Cutting planes from counting electrons and coupling spins: 10 electrons in 8 orbitals of propadienone with its C3–O bond stretched to 2.65 Å

Propadienone (C₃H₂O, SMILES C=C=C=O, with its heavy atoms numbered from the left), with its C3–O bond stretched from 1.17 to 2.65 Å. It lies in the xy plane. Bond lengths in Å: C2–C3 1.27. We keep 10 electrons in 8 atom-centred combinations of RHF/6-31G* orbitals, and freeze the other 18. They are 1 = s(O), 2 = sp(C3), 3 = p(C2), 4 = p(C3), 5 = p(O), 6 = pz(O), 7 = pz(C3), 8 = p′(O).

H = Σ h_pq E_pq + ½ Σ (pq|rs)(E_pq E_rs − δ_qr E_ps), where E_pq = a_p†a_q + b_p†b_q, and a and b annihilate up and down electrons. Our bounds are for this finite model, defined by these rounded integrals, with h_pq = h_qp, (pq|rs) = (qp|rs) = (rs|pq) and all others zero. Repulsion integrals under 2 were replaced by their mean field. All energies are in millihartree.
h11 = −5554, h22 = −3284, h33 = −2108, h44 = −2839, h55 = −4893, h66 = −4892, h77 = −2747, h88 = −4941, h12 = −14, h13 = 1, h14 = −6, h18 = 118, h23 = 6, h24 = −36, h28 = −47, h34 = −136, h35 = −5, h38 = −1, h45 = 8, h48 = 4, h67 = 11
(11|11) = 796, (11|22) = 235, (11|33) = 134, (11|44) = 193, (11|55) = 769, (11|66) = 769, (11|77) = 189, (11|88) = 771, (22|22) = 655, (22|33) = 289, (22|44) = 555, (22|55) = 231, (22|66) = 231, (22|77) = 540, (22|88) = 247, (33|33) = 633, (33|44) = 350, (33|55) = 133, (33|66) = 133, (33|77) = 356, (33|88) = 137, (44|44) = 617, (44|55) = 192, (44|66) = 191, (44|77) = 534, (44|88) = 201, (55|55) = 799, (55|66) = 720, (55|77) = 187, (55|88) = 722, (66|66) = 799, (66|77) = 188, (66|88) = 722, (77|77) = 574, (77|88) = 196, (88|88) = 806
(15|15) = 157, (16|16) = 157, (18|18) = 155, (23|23) = 4, (24|24) = 82, (27|27) = 83, (28|28) = 2, (34|34) = 7, (37|37) = 4, (47|47) = 29, (56|56) = 40, (58|58) = 40, (68|68) = 40
(11|18) = 2, (11|24) = 6, (11|28) = 19, (11|34) = −3, (11|35) = 2, (11|45) = −3, (11|48) = 2, (11|67) = −4, (22|12) = −7, (22|18) = −36, (22|24) = 3, (22|34) = −19, (33|12) = −4, (33|18) = −12, (33|24) = 3, (33|34) = −11, (44|12) = −7, (44|14) = −2, (44|18) = −24, (44|24) = −4, (44|28) = 2, (44|34) = −9, (44|45) = −2, (55|18) = −3, (55|24) = 6, (55|28) = 17, (55|34) = −3, (55|35) = 2, (55|45) = −4, (55|67) = −4, (66|18) = −3, (66|24) = 6, (66|28) = 17, (66|34) = −3, (66|35) = 2, (66|45) = −3, (66|67) = −5, (77|12) = −7, (77|18) = −24, (77|28) = 2, (77|34) = −11, (77|67) = −2, (88|12) = 2, (88|18) = −8, (88|24) = 7, (88|28) = 19, (88|34) = −3, (88|45) = −3, (88|48) = 2, (88|67) = −4
(12|18) = 6, (14|24) = −2, (15|24) = 5, (15|58) = −2, (16|27) = 5, (16|68) = −2, (17|27) = −2, (18|24) = −2, (18|28) = 5, (23|24) = −11, (24|58) = −2, (27|37) = −3, (27|47) = −2, (27|68) = −2, (37|47) = −2

How far can a lower bound on the energy E of the lowest singlet be raised by linear inequalities that can be derived by hand, with no new matrix conditions? The variational 2-RDM (two-electron reduced density matrix) lower bound, or bootstrap, is a semidefinite program. Its unknowns are the one- and two-body moments (expectation values), and it minimizes ⟨H⟩ under conditions that the true state meets. The moments that it finds, the minimizer, need not be those of any state. They can be taken real, and averaged over spin rotations and the changes of orbitals' signs that leave H unchanged. We start with the sum rules ⟨N⟩ = 10, ⟨E_pq N⟩ = 10⟨E_pq⟩ and ⟨S²⟩ = 0, and with ⟨O†O⟩ ≥ 0 for every O that removes two electrons (the P condition), adds two (Q) or moves one (G). At each step we try several further conditions, and keep the cheapest that gains at least three quarters as much as the best.

For orbital 1, say, α1 = a1†a1, β1 = b1†b1, α1′ = 1 − α1, n1 = E11, m1 = 2 − n1, q1 = n1 − 1, S1 is its spin, and z1, s1 and d1 project on zero, single and double occupation. A configuration lists the number of electrons in each orbital. The upper bound comes from a truncated configuration-interaction (CI) trial state, here multireference CISD (up to two electrons moved from 22112200, 22202200 or 22022200), at −24453.483. Its main configurations, with their weights rounded down, are 22112200 53.3%, 22202200 17.2%, 22022200 10.3%, 22110202 4.1%, 22112002 4.1%, 21112201 2.9%. We build several such states with the help of full CI, which is affordable here, and pick one with a small error. Full CI also guides the search, by showing how much is left to gain. Numbers are computed in floating point unless they are called proved. Proved bounds are rounded outwards. Unproved energies and gains can be off by 1 in their last digit, as we round them so that they add up. Working uses the printed numbers, an expectation value given without working uses the unrounded moments, and a 0 may be a small number rounded.

Step 1. P, Q and G give −24470.449, which leaves a gap of 16.966. We show a few of the moments, rounded, in units of 10⁻³. We mostly pick ones that differ a lot from the trial state's, or that a test below depends on.
moment | meaning | trial state | minimizer
n8 | electrons in p′(O) | 303 | 537
s3 | p(C2) singly occupied | 659 | 695
m5n8 | holes in p(O) times electrons in p′(O) | 251 | 312
m6n8 | holes in pz(O) times electrons in p′(O) | 254 | 386
S2·S8 | spin correlation of sp(C3) and p′(O) | −35 | −121
S6·S7 | spin correlation of pz(O) and pz(C3) | −3 | −66
E72² | a pair from sp(C3) to pz(C3) | −194 | −285
Against the trial state, the minimizer changes the terms of H that move no electrons by −25.62. Among the others, it saves most on moving a pair from sp(C3) to pz(C3) (−7.59), then an electron from sp(C3) to p′(O) (−4.73), then a pair from sp(C3) to p(C3) (−3.02).

To find the numbered tests, we scan thousands of simple inequalities at the minimizer, and pick a few that it breaks, favouring short ones with a large estimated gain.

(1) X = n8 − m5 − m6, the electrons in p(O), pz(O) and p′(O) less 4, takes integer values, so X² ≥ X.
⟨X⟩ = ⟨n8 − m5 − m6⟩ = 537 − 176 − 257 = 104
⟨X²⟩ = ⟨m5 + m6 + n8 + 2 z5 + 2 z6 + 2 d8 + 2 m5m6 − 2 m5n8 − 2 m6n8⟩ = 176 + 257 + 537 + 2(60) + 2(53) + 2(133) + 2(1) − 2(312) − 2(386) = 68
⟨½X(X − 1)⟩ = ½(68) − ½(104) = −18, which is impossible. The trial state gives 3.

(2) The spin of pz(C3) can't pair fully with p(O), pz(O) and p′(O) at once. They have spin j ≤ 3/2, and its product with a spin ½ is at least −(j + 1)/2. So S7·(S5 + S6 + S8) ≥ −(5/4) s7.
⟨(5/4) s7 + S5·S7 + S6·S7 + S7·S8⟩ = (5/4)(91) + (−11) + (−66) + (−57) = −20.25, which is impossible. The trial state gives 1.4.

(3) X = α3 + β3 + α4 + β4 − β1′ − 1 takes integer values, so X(X − 1) ≥ 0.
⟨½X(X − 1)⟩ = ⟨1 + 2 β1′ − α3 − β3 − α4 − β4 − β1′α3 − β1′β3 − β1′α4 − β1′β4 + α3β3 + α3α4 + β3α4 + α3β4 + β3β4 + α4β4⟩ = 1000 + 2(1) − 529 − 529 − 452 − 452 − 1 − 1 − 1 − 1 + 182 + 3 + 327 + 327 + 3 + 114 = −8, which is impossible. The trial state gives 5.4. Mixing in 8/13.4 ≈ 60% of the trial state would repair it, so alone it can close at most that much of the gap.

A condition's cost is its number of Lagrange multipliers: one for an equation or inequality, and r(r + 1)/2 for each spin block with r rows, which makes 6304 for P, Q and G. Its gain is the rise in the bound when we add it and solve again.
condition | cost | gain
(1) alone | 1 | 1.636
(2) alone | 1 | 0.815
(3) alone | 1 | 0.184
(1), (2) and (3) | 3 | 2.178
(1) for every choice of orbitals | 56 | 1.636
(3) for every choice of orbitals | 168 | 0.243
We keep (1) alone, and the gap falls to 15.330.

Step 2.
moment | meaning | trial state | minimizer
n8 | electrons in p′(O) | 303 | 477
S2·S4 | spin correlation of sp(C3) and p(C3) | 3 | 38
S4·S7 | spin correlation of p(C3) and pz(C3) | 0 | 22
S6·S7 | spin correlation of pz(O) and pz(C3) | −3 | −63
E72² | a pair from sp(C3) to pz(C3) | −194 | −277

(4) X = α3 + α4 + β7 − 1 takes integer values, so X(X − 1) ≥ 0.
⟨½X(X − 1)⟩ = ⟨1 − α3 − α4 − β7 + α3α4 + α3β7 + α4β7⟩ = 1000 − 537 − 458 − 64 + 7 + 23 + 23 = −6, which is impossible. The trial state gives 0.4.

(5) The spin of p(C3) can couple to sp(C3) only while that holds one electron, and S2·S4 is −¾ in a singlet and ¼ in a triplet. So S2·S4 ≤ ¼ s2.
⟨¼ s2 − S2·S4⟩ = ¼(127) − 38 = −6.25, which is impossible. The trial state gives 9.2. So alone it can close at most 6.25/15.45 ≈ 40% of the gap.

(6) W = S2·S8 − 3 S2·S4 vanishes unless sp(C3) has an unpaired electron. If only orbital 8 has one too, W ≥ −¾, and if only 4 has, W ≥ −¾. If both have, W is −½ in the quartet and ½ ± ½√13 in the doublets. So, rounding down, W ≥ −(11/8) s2.
⟨(11/8) s2 + S2·S8 − 3 S2·S4⟩ = (11/8)(127) + (−99) − 3(38) ≈ −38, which is impossible. The trial state gives 22.2. So alone it can close at most 38/60.2 ≈ 63% of the gap.

condition | cost | gain
(4) alone | 1 | 0.589
(5) alone | 1 | 0.251
(6) alone | 1 | 0.337
(2) alone | 1 | 0.542
(5) for every choice of orbitals | 56 | 0.252
(4) for every choice of orbitals | 168 | 0.613
(3) for every choice of orbitals | 168 | 0.039
(6) for every choice of orbitals | 336 | 0.343
We keep (4) alone, and the gap falls to 14.741.

Step 3.
moment | meaning | trial state | minimizer
n8 | electrons in p′(O) | 303 | 458
m2n8 | holes in sp(C3) times electrons in p′(O) | 48 | 209
S2·S8 | spin correlation of sp(C3) and p′(O) | −35 | −90
S6·S7 | spin correlation of pz(O) and pz(C3) | −3 | −62
E72² | a pair from sp(C3) to pz(C3) | −194 | −278

(7) The spin of pz(C3) can't pair fully with pz(O) and p′(O) at once. They have spin j ≤ 1. So S7·(S6 + S8) ≥ −s7.
⟨s7 + S6·S7 + S7·S8⟩ = 77 + (−62) + (−41) = −26, which is impossible. The trial state gives 0.4.

(8) W = S2·S8 − S2·S4 vanishes unless sp(C3) has an unpaired electron. If only orbital 8 has one too, W ≥ −¾, and if only 4 has, W ≥ −¼. If both have, W is 0 in the quartet and ±½√3 in the doublets. So, rounding down, W ≥ −⅞ s2.
⟨⅞ s2 + S2·S8 − S2·S4⟩ = ⅞(113) + (−90) − 34 ≈ −25.1, which is impossible. The trial state gives 3.9.

(9) X = α7 + α8 − α2′ takes integer values, so X(X − 1) ≥ 0.
⟨½X(X − 1)⟩ = ⟨α2′ − α2′α7 − α2′α8 + α7α8⟩ = 85 − 36 − 82 + 18 = −15, which is impossible. The trial state gives 1.7.

condition | cost | gain
(7) alone | 1 | 0.117
(8) alone | 1 | 0.295
(9) alone | 1 | 0.200
(2) alone | 1 | 0.169
(9) for every choice of orbitals | 56 | 0.951
(7) for every choice of orbitals | 168 | 0.118
(8) for every choice of orbitals | 336 | 0.318
(6) for every choice of orbitals | 336 | 0.448
We keep (9) for every choice of orbitals, and the gap falls to 13.790.

Step 4. The unit is now 10⁻⁴.
moment | meaning | trial state | minimizer
n8 | electrons in p′(O) | 3029 | 4566
m2n7 | holes in sp(C3) times electrons in pz(C3) | 501 | 1527
m6n7 | holes in pz(O) times electrons in pz(C3) | 41 | 983
S6·S7 | spin correlation of pz(O) and pz(C3) | −28 | −513
E72² | a pair from sp(C3) to pz(C3) | −1940 | −2767
Against the trial state, the minimizer changes the terms of H that move no electrons by −7.46. Among the others, it saves most on moving a pair from sp(C3) to pz(C3) (−6.86), then an electron from sp(C3) to p′(O) (−4.85), then a pair from sp(C3) to p(C3) (−4.03).

(10) X = α2′ + α5′ + α6′ − α7 takes integer values, so X(X − 1) ≥ 0.
⟨½X(X − 1)⟩ = ⟨α7 + α2′α5′ + α2′α6′ − α2′α7 + α5′α6′ − α5′α7 − α6′α7⟩ = 558 + 47 + 193 − 334 + 73 − 133 − 417 = −13, which is impossible. The trial state gives 2.

(11) X = m2 − q3 − q4 − n7, or 4 less the electrons in sp(C3), p(C2), p(C3) and pz(C3), takes integer values, so X² ≥ X.
⟨X⟩ = ⟨m2 − q3 − q4 − n7⟩ = 1645 − 772 − (−885) − 1116 = 642
⟨X²⟩ = ⟨2 + m2 + n7 + 2 z2 − s3 − s4 + 2 d7 − 2 m2q3 − 2 m2q4 − 2 m2n7 + 2 q3q4 + 2 q3n7 + 2 q4n7⟩ = 20000 + 1645 + 1116 + 2(298) − 6764 − 6634 + 2(228) − 2(−182) − 2(186) − 2(1527) + 2(−3196) + 2(−112) + 2(−66) = 605
⟨½X(X − 1)⟩ = ½(605) − ½(642) = −18.5, which is impossible. The trial state gives 12.3. So alone it can close at most 18.5/30.8 ≈ 60% of the gap.

condition | cost | gain
(10) alone | 1 | 0.080
(11) alone | 1 | 0.281
(6) for every choice of orbitals | 336 | 0.386
(8) for every choice of orbitals | 336 | 0.248
We keep (6) for every choice of orbitals, and the gap falls to 13.404.

Step 5.
moment | meaning | trial state | minimizer
n8 | electrons in p′(O) | 3029 | 4809
m2n7 | holes in sp(C3) times electrons in pz(C3) | 501 | 1574
m2n8 | holes in sp(C3) times electrons in p′(O) | 482 | 2455
S6·S7 | spin correlation of pz(O) and pz(C3) | −28 | −502
E72² | a pair from sp(C3) to pz(C3) | −1940 | −2592

(12) X = α7 + α8 − α2′ − α6′ takes integer values, so X(X − 1) ≥ 0.
⟨½X(X − 1)⟩ = ⟨α2′ + α6′ + α2′α6′ − α2′α7 − α2′α8 − α6′α7 − α6′α8 + α7α8⟩ = 880 + 1091 + 167 − 333 − 844 − 423 − 848 + 297 = −13, which is impossible. The trial state gives 17.1. So alone it can close at most 13/30.1 ≈ 43% of the gap.

condition | cost | gain
(12) alone | 1 | 0.090
(11) alone | 1 | 0.266
(8) for every choice of orbitals | 336 | 0.000
We keep (11) alone, and the gap falls to 13.138.

Erdahl's T1 condition is ⟨O†O + OO†⟩ ≥ 0 for any sum O of products of three annihilators. The three-body terms cancel. T2 is like T1, but for products of a creator followed by two annihilators. T2′ extends T2 by letting each of its two squares add its own single annihilators, on any of the same orbitals, to O.
These five additions cost 395, and close 23% of the gap. Leaving out each addition in turn would lose 0.000, 0.279, 0.837, 0.371 and 0.266. So (1) could now be dropped. For comparison, P, Q and G would leave 7.405 with all of T1 at a cost of 15792, or 3.395 with all of T2′ at a cost of 164856. On top of all of T2′, our inequalities would still gain 0.148, so it doesn't imply them all.

For the conditions that we kept, the Lagrange multipliers write H as a constant plus terms with nonnegative expectation values (a sum-of-squares certificate, too long to print). Rounding them and the trial state, checking in exact arithmetic and rounding the result outwards proves −24466.622 ≤ E ≤ −24453.482.
Evaluating the certificate in the trial state shows where the remaining gap is, rounded so as to add up: 2.098 in P, 3.720 in Q, 6.218 in G, 0.039 in (4), 0.424 in (9) for every choice of orbitals, 0.383 in (6) for every choice of orbitals and 0.256 in (11). The other condition has under 0.001. Full CI gives −24456.132, so 2.649 of the gap is the trial state's own error.